Is there a gap in a chain of 4 species with biased exchange?

Each site of an infinite chain has the states |0⟩, |1⟩, |2⟩, |3⟩, and H = Σhᵢ, where hᵢ acts on 2 consecutive sites as P₁ + P₂ + P₃ + P₄ + P₅ + P₆ + (1/4)P₇, with orthogonal projectors on
P₁: |01⟩ − 3|10⟩
P₂: |02⟩ − 2|20⟩
P₃: |03⟩ − 2|30⟩
P₄: |12⟩ − 3|21⟩
P₅: |13⟩ − 3|31⟩
P₆: |23⟩ − 2|32⟩
P₇: the span of |11⟩, |22⟩, |33⟩
Bound Δ, the infimum of the positive spectrum over all finite defects and domain walls between zero-energy states.

All bounds are rounded outwards (lower ones down, upper ones up). The percentage width comes from the printed bounds, as does the percentage after “at least”, which is rounded down.

The moves conserve the counts N(1), N(2) and N(3). Up to period 3, the repeating pattern on which no term acts is 0.

Upper bounds. H maps a finite defect in such patterns only to other shapes and positions of it, and any positive level among these is at least Δ (z is the Bloch phase per step, tried at ±1). A search of hundreds of defects for low levels gave these examples:
- …000 1 000… only hops, in steps of 1. On it 10H = 10 − 3z − 3z⁻¹. At z = 1 this is 2/5.
- …000 2 000… only hops, in steps of 1. On it 5H = 5 − 2z − 2z⁻¹. At z = 1 this is 1/5.

On 3 sites, h₁+h₂ splits the strings on which it acts into connected classes. Those with the lowest nonzero levels are:
001 010 100: [[1,−3,0], [−3,10,−3], [0,−3,9]]/10, eigenvalues 0, 7/10, 13/10
002 020 200 (and 1 more with this spectrum): [[1,−2,0], [−2,5,−2], [0,−2,4]]/5, eigenvalues 0, 3/5, 7/5
011 101 110 (and 4 more with this spectrum): [[7,−6,0], [−6,20,−6], [0,−6,23]]/20, characteristic polynomial 400x³ − 1000x² + 689x − 107, eigenvalues 0.219, 0.863, 1.42
012 021 102 120 201 210 (and 1 more with this spectrum): [[2,−3,−3,0,0,0], [−3,11,0,0,−4,0], [−3,0,11,−4,0,0], [0,0,−4,9,0,−3], [0,−4,0,0,9,−3], [0,0,0,−3,−3,18]]/10, characteristic polynomial x(x − 2)(100x² − 200x + 83)², eigenvalues 0, (10 − √17)/10 (×2), (10 + √17)/10 (×2), 2
022 202 220 (and 3 more with this spectrum): [[9,−8,0], [−8,20,−8], [0,−8,21]]/20, characteristic polynomial 400x³ − 1000x² + 661x − 93, eigenvalues 0.192, 0.804, 1.50
023 032 203 230 302 320: [[2,−2,−2,0,0,0], [−2,5,0,0,−2,0], [−2,0,5,−2,0,0], [0,0,−2,5,0,−2], [0,−2,0,0,5,−2], [0,0,0,−2,−2,8]]/5, eigenvalues 0, 3/5 (×2), 7/5 (×2), 2
111 (and 2 more with this spectrum): 1/2

A short certificate, checked exactly, is M = {h₁,h₂} + ΣᵢΣ_P aᵢ(P) g(P) Pᵢ ≥ 0, where h = Σg(P) P:
projector | g | a₁, a₂ | g − Σa
P₁ | 1 | 0.7, 0.25 | 0.05
P₂, P₃ | 1 | 0.6, 0.35 | 0.05
P₄, P₅ | 1 | 0.4, 0.55 | 0.05
P₆ | 1 | 0.5, 0.45 | 0.05
P₇ | 1/4 | 0.1, 0.1 | 0.05
The anticommutators have total weight 1 at distance 1, as in H², and farther terms commute and have products ≥ 0. So the translates of M add up to at most H² − 0.05H, and Δ ≥ 0.05.

Lower bounds. Let εₘ be the least nonzero level of m consecutive terms with open ends. Terms more than 1 apart commute, so their products are ≥ 0, and ‖h‖ ≤ 1. Squaring the block and adding its translates, as Knabe did, then gives Δ ≥ (mεₘ − 1)/(m − 1), which no length below makes positive. More flexibly, a semidefinite program makes Σᵢⱼhᵢhⱼ/(m − |i − j|) − γΣhᵢ/m + Y⊗1 − 1⊗Y ≥ 0 on the block, where Y acts on the excited states of m − 1 terms, within each class of strings that they connect. Over all translates Y cancels and only distant products are missing, so H² ≥ γH and Δ ≥ γ.
m | largest matrix | εₘ ≥ | in the class of | unknowns in Y | γ | seconds
2 | 6 | 0.1923 | 022 | 9 | 0.108 | 0.05
3 | 24 | 0.1527 | 0223 | 126 | 0.1948 | 0.2
4 | 60 | 0.1397 | 00223 | 1413 | 0.199999 | 2
5 | 180 | 0.1349 | 000223 | – | not run | 0.3

What mattered at m = 4. Each version of that inequality is limited by a worst block state (uncertified), whose products at distance 0, 1, … add up to about the best γ, in units of its energy. With Y = 0 it has 5, 22, 62, 11% of its energy on successive terms, whereas Y forces equal shares.
version | % of its energy in the leading parts of h | products by distance | γ
Y = 0 | P₇: 76, P₂: 17, P₆: 6, P₃: 1 | 0.4336, −0.3757, 0.0010, ≈0 | 0.0589
no products beyond distance 1 | P₃: 51, P₂: 49 | 1.000, −0.800 | 0.199999
full | P₂: 50, P₃: 50 | 1.000, −0.800, ≈0, ≈0 | 0.199999

So 0.199999 ≤ Δ ≤ 1/5, a width of under 0.001% of the upper bound. The level ε₅ ≤ 0.1350, with 1, 4, 16, 69, 10% of its energy on successive terms, lies at least 32% below Δ: the ends put it inside the bulk gap.